Weighted clusters for the spin-1/2 J–Q model on the square-hexagon-dodecagon lattice with centred dodecagons, J = (1, 1, 1, 1), Q = 5

Spins 1/2 sit on the infinite square-hexagon-dodecagon lattice with centred dodecagons. Its 2D cell has 13 sites (A, B1 to B12), and B9(1,−1) is B9 shifted by (1,−1) cells. Each cell's 30 bonds form four symmetry classes:
class 1, J₁ = 1: B1–B3, B2–B9(1,−1), B4–B5, B6–B8(1,−1), B7–B12(0,−1), B10–B11(0,−1) (making dimers)
class 2, J₂ = 1: B1–B5, B2–B6, B3–B4, B7–B10, B8–B9, B11–B12 (making dimers)
class 3, J₃ = 1: B1–B2, B3–B7(1,0), B4–B8(1,0), B5–B11, B6–B10, B9–B12 (making dimers)
class 4, J₄ = 1: A–B1, A–B2, A–B3(−1,0), A–B4(−1,0), A–B5, A–B6, A–B7, A–B8, A–B9, A–B10, A–B11, A–B12 (spokes, making twelve-arm stars)
H = Σ J Sᵢ·Sⱼ − Q Σ R counts each bond once, with Q = 5 and ħ = 1. Each cell has a term R on the rings B1–B3–B4–B5, B2–B6–B8(1,−1)–B9(1,−1) and B7–B10–B11(0,−1)–B12(0,−1). On a ring 1–2–3–4, R = Π₁₂Π₃₄ + Π₁₄Π₂₃, with the singlet projector Πᵢⱼ = 1/4 − Sᵢ·Sⱼ. Bound the ground-state energy per site, e.

Bounds are rounded outwards (lower ones down, upper ones up). Gaps and percentages come from the printed numbers.

Let c₁, c₂, c₃, c₄ be the means of ⟨S·S⟩ over each class and r that of ⟨R⟩ over the rings. Then e = (6/13)c₁ + (6/13)c₂ + (6/13)c₃ + (12/13)c₄ − (15/13)r. One bond has S·S = −3/4, 1/4 at total spin 0, 1, with levels −0.75, 0.25. R lies between 0 and 3/2. Term by term, e ≥ −(30/13) × 0.75 − (3/13) × 7.5 > −3.4616.

Any state bounds e from above. These repeat a unit along the given cell vectors, perhaps with commuting or disjoint gates on top, so that interval arithmetic can evaluate them on the infinite lattice.
optimized unit | repeated by | e ≤
26 unentangled spins | (1,0) (1,−2) | −0.9341
one 14-site and one 12-site cluster | (1,0) (1,−2) | −2.1991
one 14-site and one 12-site cluster joined by five 4-site gates | (1,0) (1,−2) | −2.2013

For Anderson's cluster bound, spread one cell's total couplings, 6 for c₁, 6 for c₂, 6 for c₃, 12 for c₄ and −15 for r, over the matching terms in a cluster, to make an operator W. Averaged over its symmetry copies, ⟨W⟩ = 13e in the ground state, so e ≥ λ/13 for its lowest eigenvalue λ. The weights can be tuned, and other terms added with weights that cancel over equivalent places, since neither changes that average. These are four of 36 clusters tried with tuned weights, each the best trade-off of bound and simplicity in its size range:
I, a triangle with four of its twelve neighbours: A, B1, B5, B2, B11, B3, B4
II, a square with its six neighbours: B1, B3, B4, B5, A, A(1,0), B2, B11, B7(1,0), B8(1,0)
III, a class-3 bond with its five neighbours and six further sites: B1, B2, A, B5, B6, B3, B9(1,−1), B4, B8(1,−1), B7(1,0), B12(1,−1), A(1,0), A(1,−1)
IV, a square with its six neighbours and six further sites: B1, B3, B4, B5, A, A(1,0), B2, B11, B7(1,0), B8(1,0), B6(0,1), B10(0,1), B9(1,−1), B12(1,−1), A(0,1), A(1,−1)

The table has certified lower bounds on e, with the number of free weights in brackets. The gap is from a row's best bound to the best trial state's energy, relative to 2.0571, that state's depth below the infinite-temperature energy −15/104.
cluster | sites | bonds by class | equal weights | tuned weights | added pair terms | added four-site terms | gap | seconds
I | 7 | 2+2+2+4 | −2.4295 | −2.2195 (2) | none free | none free | 0.88% | <0.1
II | 10 | 2+2+4+8 | −2.4266 | −2.2162 (1) | none free | none free | 0.72% | 0.3
III | 13 | 5+4+3+10 | −2.3088 | −2.2120 (8) | −2.2090 (24) | not run | 0.37% | 3
IV | 16 | 6+2+6+12 | −2.4445 | −2.2141 (4) | −2.2088 (12) | not run | 0.36% | 26
On IV, tuned weights close 95% of the gap from −2.4445 and added pair terms 2.2%.

Number the sites of I from 1 to 7. Each row's terms share its weight evenly.
for | terms | equal weight | mean in a ground state of that W | tuned weight
c₁ | 2–6, 3–7 | 6 | −0.499 | 6
c₂ | 2–3 | 3 | −0.498 | 16.5
c₂ | 6–7 | 3 | −0.500 | −10.5
c₃ | 2–4, 3–5 | 6 | −0.024 | 6
c₄ | 1–2, 1–3 | 6 | −0.005 | 11.6
c₄ | 1–4, 1–5 | 6 | −0.498 | 0.4
r | 2–6–7–3 | −15 | 1.495 | −15
Equal weights let c₄ be −0.498 on 1–4 but −0.005 on the equivalent 1–2. Tuning gives these two terms the weights 0.20 and 5.8, and both means become −0.030 in a mixture of the tuned W's lowest states. For total Sᶻ = 1/2, 3/2, 5/2, 7/2, W's lowest levels are −28.8533, −28.7178, −15.0785, 7.5000. With these rounded weights, interval Cholesky factorization proves W ≥ −28.8533, so e ≥ −2.2195.

The best lower bound is the table's entry for IV with added pair terms, whose certificate isn't printed. So −2.2088 ≤ e ≤ −2.2013, which is 1.2672 to 1.2747 below the unentangled state's −0.9341. Diagonalizing 13 sites with periods (1,0) (0,1) gives an uncertified −2.1982, which the upper bound rules out for the infinite lattice.
uncertified mean | optimum of cluster IV | best trial state | difference × coefficient in e
c₁ | −0.5034 | −0.5031 | 0.0001
c₂ | −0.4898 | −0.4930 | −0.0015
c₃ | −0.0337 | −0.0169 | 0.0078
c₄ | −0.0201 | −0.0117 | 0.0078
r | 1.4874 | 1.4933 | −0.0068
The last column adds up to 0.0074, which differs from cluster IV's gap of 0.0075 owing to rounding.

Retuning cluster III, without added terms, at other values of Q gives these bounds, beside some of its uncertified means:
Q | e ≥ | r
2 | −1.1957 | 1.43
3 | −1.5304 | 1.46
4 | −1.8700 | 1.48
6 | −2.5552 | 1.49
7 | −2.8991 | 1.49
9 | −3.5885 | 1.49
Used as a trial state at another Q, the original ground state has energy e + (−(3/13)r)(Q − 5), which can't be below that row's bound. Since e ≤ −2.2013, Q = 3 gives r ≥ (−1.5304 + 2.2013)/(6/13) ≥ 1.453.